Dicke model of 2 + 5 qubits

Qubits with Pauli matrices X, Y, Z form groups of N = 2 and 5, and Σₛ sums over group s. They couple to an untruncated mode through q = a + a† and yₛ = ΣₛXᵢ/√Nₛ. In units of a's quantum,
H = a†a + 0.125Σ₁Zᵢ + 2Σ₂Zᵢ + 0.2qy₁ + 0.2qy₂.
Enclose the ground energy E over all spin sectors, and ⟨q²⟩.

Bounds and percentage ranges are rounded outwards (lower ends down, upper ends up), and product states' energies are rounded up. Gaps and percentage errors come from the printed numbers.

With |A|² = A†A, a†a = |a − a†|²/4 + q²/4 − 1/2, so the commuting coordinates x = (q, y₁, y₂) have the potential xᵀKx/4, with K = [1, 0.4, 0.4; 0.4, 0, 0; 0.4, 0, 0]. The qubits' splittings are Δ = 0.25, 4. If each group were an oscillator (Holstein–Primakoff), the squared frequencies would be the eigenvalues of diag(1, 0.25, 4)(K + diag(0, 0.25, 4)), so z³ − 17.0625z² + 16.3825z − 0.32 = 0 and z ≈ 0.0199, 1.00, 16.0. The unrounded roots estimate E as (Σ√z − 5.25)/2 − 10.25 ≈ −10.30173. A product state with ⟨X⟩ = 0, 0, and each mode in its best Gaussian state, gives E ≤ −10.25000. Ritz's method on 558 permutation-symmetric states about it gives E ≤ −10.29471, a gain of C ≈ 0.0447.

From below, subtract |A|²/4 for one operator A on each mode and each qubit, as if the ground state were a Gaussian in x.
For a: A = (a − a†) + 0.974q + 0.339y₁ + 0.081y₂. Its commutator leaves (0.974 − 1)/2 = −0.013.
For a qubit of group 1: A = −icY + 0.568(X − y₁/√2) + (0.159q + 0.454y₁ − 0.003y₂)/√2. Its own X has the weight 0.568 + (0.454 − 0.568)/2 = 0.511, so c = 0.25/0.511 ≈ 0.48924 makes the commutator supply 0.125Z. In the sum over the group, Σ(X − y/√N)² = N − y² and its cross terms cancel, so the group costs 2(c² + 0.568²)/4 ≤ 0.28099.
For a qubit of group 2: A = −icY + 2.002(X − y₂/√5) + (0.161q − 0.013y₁ + 1.999y₂)/√5. Its own X has the weight 2.002 + (1.999 − 2.002)/5 = 2.0014, so c = 4/2.0014 ≈ 1.998601, and the cost is 5(c² + 2.002²)/4 ≤ 10.00302.
Let W's rows be the linear forms in x that end each A. What is left of K is
K + diag(0, 0.568², 2.002²) − WᵀW = [0.000122, −0.000279, −0.000256; −0.000279, 0.001418, −0.00011; −0.000256, −0.00011, 0.005433].
That is positive semidefinite, with the nonzero pivots 1.2e-4, 7.8e-4, 0.0043, so E ≥ −0.013 − 0.28099 − 10.00302 = −10.29701.

With more digits, and with parts of W left out:
restriction | lower bound | gap/C | time
no x in the mode's A (adiabatic) | −10.751 | 10 | 20 ms
W diagonal | −10.730 | 9.7 | 10 ms
no q in the qubits' A | −10.336 | 0.92 | 10 ms
no y in the mode's A | −10.404 | 2.4 | 10 ms
no restriction | −10.29512 | 0.0092 | 10 ms
The oscillator estimate is too low by 14% to 16% of C.

Re-optimized squares give H + 0.01q² ≥ −10.28351 and H − 0.01q² ≥ −10.30708. Subtracting E ≤ −10.29471 and dividing shows 1.12 ≤ ⟨q²⟩ ≤ 1.237 in the ground state, where a's vacuum has 1.

With one thing changed, and C taken afresh in each row:
change | product state's ⟨X⟩ | its energy | oscillator estimate | E | gap/C
mode–qubit couplings × 0.25 | 0, 0 | −10.2500000 | −10.2525286 | [−10.2525180, −10.2525168] | 4.8e-4
× 0.5 | 0, 0 | −10.250000 | −10.260491 | [−10.260290, −10.260275] | 0.0015
× 0.75 | 0, 0 | −10.250000 | −10.275350 | [−10.274025, −10.273934] | 0.0038
× 1.5 | 0.775, 0.048 | −10.2767 | unstable | [−10.3703, −10.3666] | 0.041
× 2 | 0.944, 0.113 | −10.421 | unstable | [−10.520, −10.505] | 0.18
each N × 4 | 0, 0 | −41.00000 | −41.05173 | [−41.04937, −41.04905] | 0.0065
each N × 20 | 0, 0 | −205.00000 | −205.05173 | [−205.05119, −205.05106] | 0.0025